A ring of 18 squares around 1/3 of a flux quantum

· A B C D E
F G ○ H I ·
J K L M N ·
O P Q R · ·

A flux f = 1/3 threads the hole ○, and the lettered unit squares are field-free, with Neumann walls. Bound the lowest eigenvalue λ₁ of the continuum magnetic Laplacian.

Bounds, including those on the difference between two levels, are rounded outwards (lower ones down, upper ones up). Gaps and that difference come from the printed bounds.

For an upper bound, let ψ have constant modulus, and let its phase change only across the strips from the hole to the outside: B of length 1; FG, HI and LQ of length 2. They add like resistors, to Σ1/length = 5/2, so λ₁ ≤ (2π/3)²/(18×5/2) ≤ 0.0975.

From below, split ψ into its means on the squares and a remainder, which costs at least π². That gives 1/λ₁ ≤ 1/a + 1/π², where a is the lowest level of the squares' graph Laplacian, with the phase 2π/3 on KL and PQ. Less 0.0358, that matrix has these Gaussian pivots:

square | neighbours | diagonal | pivot
A | B G | 1.9642 | 1.964
B | A C | 1.9642 | 1.455
C | B D H | 2.9642 | 2.277
D | C E I | 2.9642 | 2.525
E | D | 0.9642 | 0.568
F | G J | 1.9642 | 1.964
G | A F K | 2.9642 | 1.698
H | C I M | 2.9642 | 2.372
I | D H N | 2.9642 | 1.565
J | F K O | 2.9642 | 2.298
K | G J L P | 3.9642 | 2.615
L | K M Q | 2.9642 | 2.582
M | H L N R | 3.9642 | 2.972
N | I M | 1.9642 | 0.706
O | J P | 1.9642 | 1.380
P | K O Q | 2.9642 | 1.366
Q | L P R | 2.9642 | 1.320
R | M Q | 1.9642 | 0.00033

All 18 are positive, so a > 0.0358 and λ₁ ≥ 0.0356. On Crouzeix–Raviart triangles of diameter h:

h | edges | Liu's bound | linear Ritz | gap/Ritz | time
1 | 120 | 0.0397 | 0.0516 | 23% | 20 ms
1/2 | 456 | 0.0427 | 0.0475 | 10% | 40 ms
1/4 | 1776 | 0.0440 | 0.0460 | 4.3% | 80 ms
1/8 | 7008 | 0.04459 | 0.04534 | 1.7% | 0.4 s

Given Liu's bound on a higher level, Lehmann–Goerisch with quartic elements encloses two.

f | graph bound | given | λ₁ | λ₂ | strips' bound
1/12 | 0.00239 | λ₃ ≥ 0.595 | 0.003012 to 0.003014 | 0.2729 to 0.2730 | π²/1620 ≤ 0.00610
1/6 | 0.00949 | λ₃ ≥ 0.612 | 0.01191 to 0.01192 | 0.2513 to 0.2514 | π²/405 ≤ 0.0244
1/4 | 0.0208 | λ₃ ≥ 0.632 | 0.02625 to 0.02627 | 0.2216 to 0.2217 | π²/180 ≤ 0.0549
1/3 | 0.0356 | λ₃ ≥ 0.649 | 0.04495 to 0.04497 | 0.1893 to 0.1894 | 4π²/405 ≤ 0.0975
5/12 | 0.0513 | λ₃ ≥ 0.661 | 0.06502 to 0.06503 | 0.1601 to 0.1602 | 5π²/324 ≤ 0.153
1/2 | 0.0596 | λ₃ ≥ 0.665 | 0.07601 to 0.07602 | 0.1459 to 0.1460 | π²/45 ≤ 0.220

At f = 1/2 they avoid crossing by 0.0698 to 0.0700, and the lower quartic state has these probabilities, in percent and uncertified:

  · 0.7 0.4 3.0 5.3 6.3
4.6 3.2   ○ 5.2 6.1   ·
6.2 6.3 7.1 7.2 7.2   ·
7.5 7.6 8.0 8.1   ·   ·